11 repelling beads joined by 10 springs into a tree

Classical beads a to k move in three dimensions. Each of the springs ab, bc, cd, cj, ck, de, dg, dh, di, ef has the energy r²/2, and each of the 55 pairs of beads adds 1/r², r being their distance. Springs can cross. Enclose the lowest energy E₀.

Bounds are rounded outwards (lower ones down, upper ones up), the best c down, and energies in other dimensions up. Unless stated otherwise, gaps come from the printed bounds, and shares of the gap are rounded so that they add up.

For any w > 0, 1/r² ≥ m(w) − wr²/2 with m = √(2w), and equality at w = 2/r⁴. Giving each pair a weight w leaves Σ m(w) plus a quadratic form in the positions, with the matrix Ω = L − L(w), where L is the springs' graph Laplacian and L(w) that of the weights. So Ω ⪰ 0 proves E₀ ≥ Σ m(w).

Equal weights. The degrees are 1, 2, 4, 5, 2, 1, 1, 1, 1, 1, 1, and det(λ − L) = λ(λ − 1)³(λ⁷ − 17λ⁶ + 108λ⁵ − 324λ⁴ + 479λ³ − 333λ² + 103λ − 11). Its lowest nonzero root, 0.2248, must cover the eigenvalue 11w of L(w), so w = 0.02043 (rounded down) and E₀ ≥ 11.11.

Paths. There are 10, 18, 19, 7, 1 pairs at graph distances D = 1, 2, 3, 4, 5. Try w = c/D⁴. By Cauchy–Schwarz a pair's r² is at most D times the sum of r² along a shortest path, so it loads each spring there by c/D³, shared equally among such paths. The loads, divided by c, are
cd: 1 + 7/8 + 14/27 + 7/64 + 1/125 = 2.5109
de: 1 + 5/8 + 7/27 + 4/64 + 1/125 = 1.9548
bc: 1 + 4/8 + 7/27 + 5/64 + 1/125 = 1.8454
dg dh di: 1 + 4/8 + 4/27 + 1/64 = 1.6638
cj ck: 1 + 3/8 + 5/27 + 1/64 = 1.5758
ef: 1 + 1/8 + 4/27 + 3/64 + 1/125 = 1.328
ab: 1 + 1/8 + 3/27 + 4/64 + 1/125 = 1.3066
Loads up to 1 keep Ω ⪰ 0, so c ≈ 0.3983. The unrounded c gives m ≈ 0.8925, 0.2231, 0.0992, 0.0558, 0.0357 and E₀ ≥ 15.25. Testing Ω directly allows c = 0.5518, for 17.95.

Free weights. E is convex in the Gram matrix of the beads, so its minimum in 10 dimensions is easy to find, and its unrounded distances give the best w, here rounded down.
pairs | D | r | w | m | r in 3D
ab | 1 | 1.275 | 0.757 | 1.2304 | 1.28
bc | 1 | 1.470 | 0.428 | 0.9252 | 1.47
cd | 1 | 1.731 | 0.222 | 0.6663 | 1.76
cj ck | 1 | 1.371 | 0.566 | 1.0640 | 1.37
de | 1 | 1.514 | 0.38 | 0.8718 | 1.53
dg dh di | 1 | 1.404 | 0.514 | 1.0139 | 1.40–1.42
ef | 1 | 1.281 | 0.742 | 1.2182 | 1.28
ac | 2 | 2.743 | 0.0353 | 0.2657 | 2.75
bd | 2 | 2.862 | 0.0297 | 0.2437 | 2.89
bj bk | 2 | 2.163 | 0.0913 | 0.4273 | 2.15
ce | 2 | 2.799 | 0.0325 | 0.2550 | 2.96
cg ch ci | 2 | 2.547 | 0.0475 | 0.3082 | 2.41–2.75
df | 2 | 2.793 | 0.0328 | 0.2561 | 2.81
dj dk | 2 | 2.614 | 0.0428 | 0.2926 | 2.67
eg eh ei | 2 | 2.228 | 0.0811 | 0.4027 | 2.01–2.45
gh gi hi | 2 | 2.136 | 0.0961 | 0.4384 | 1.88–2.77
jk | 2 | 2.083 | 0.106 | 0.4604 | 2.02
ad | 3 | 4.053 | 0.00741 | 0.1217 | 4.08
aj ak | 3 | 3.232 | 0.0183 | 0.1913 | 3.21
be | 3 | 3.831 | 0.00928 | 0.1362 | 4.30
bg bh bi | 3 | 3.511 | 0.0131 | 0.1619 | 3.32–3.36
cf | 3 | 3.966 | 0.00808 | 0.1271 | 4.16
ej ek | 3 | 3.510 | 0.0131 | 0.1619 | 3.52
fg fh fi | 3 | 3.312 | 0.0166 | 0.1822 | 3.06–3.57
gj gk hj hk ij ik | 3 | 3.298 | 0.0169 | 0.1838 | 2.72–3.76
ae | 4 | 4.944 | 0.00334 | 0.0817 | 5.54
ag ah ai | 4 | 4.601 | 0.00446 | 0.0944 | 4.25–4.45
bf | 4 | 4.908 | 0.00344 | 0.0829 | 5.55
fj fk | 4 | 4.565 | 0.0046 | 0.0959 | 4.54
af | 5 | 5.938 | 0.0016 | 0.0566 | 6.80
Ω has the diagonal 0.145, 0.551, 2, 2.7, 0.563, 0.153, 0.097, 0.097, 0.097, 0.107, 0.107, and exact elimination finds only the positive pivots 0.145, 0.144, 0.170, 0.345, 0.240, 0.0006, 0.0008, 0.0007, 0.0005, 0.0006. So E₀ ≥ 20.37. Weights of 14 digits (0.01 s) give 20.38, and with the best of 150 descents in 3D,
20.38 ≤ E₀ ≤ 20.58.

Relative to the upper bound, the gap is 46% with equal weights, 26% with paths, 13% with the best c and 0.97% with free weights. The relaxed optimum spans 6 dimensions (numerically), with Σx² = 31.2, 6.44, 5.01, 2.28, 2.28, 2.17 along its principal axes. The trial has Σx² = 37.0, 8.73, 5.88. Of the gap, from unrounded values, 0.2% is the quadratic form Ω, and the tangents lose 99.8%, led by the rows of gh (45.8%), gj (24.1%) and eg (12.7%). The best energies found in 1D (30.25) and in 2D (21.38) obey the same bound.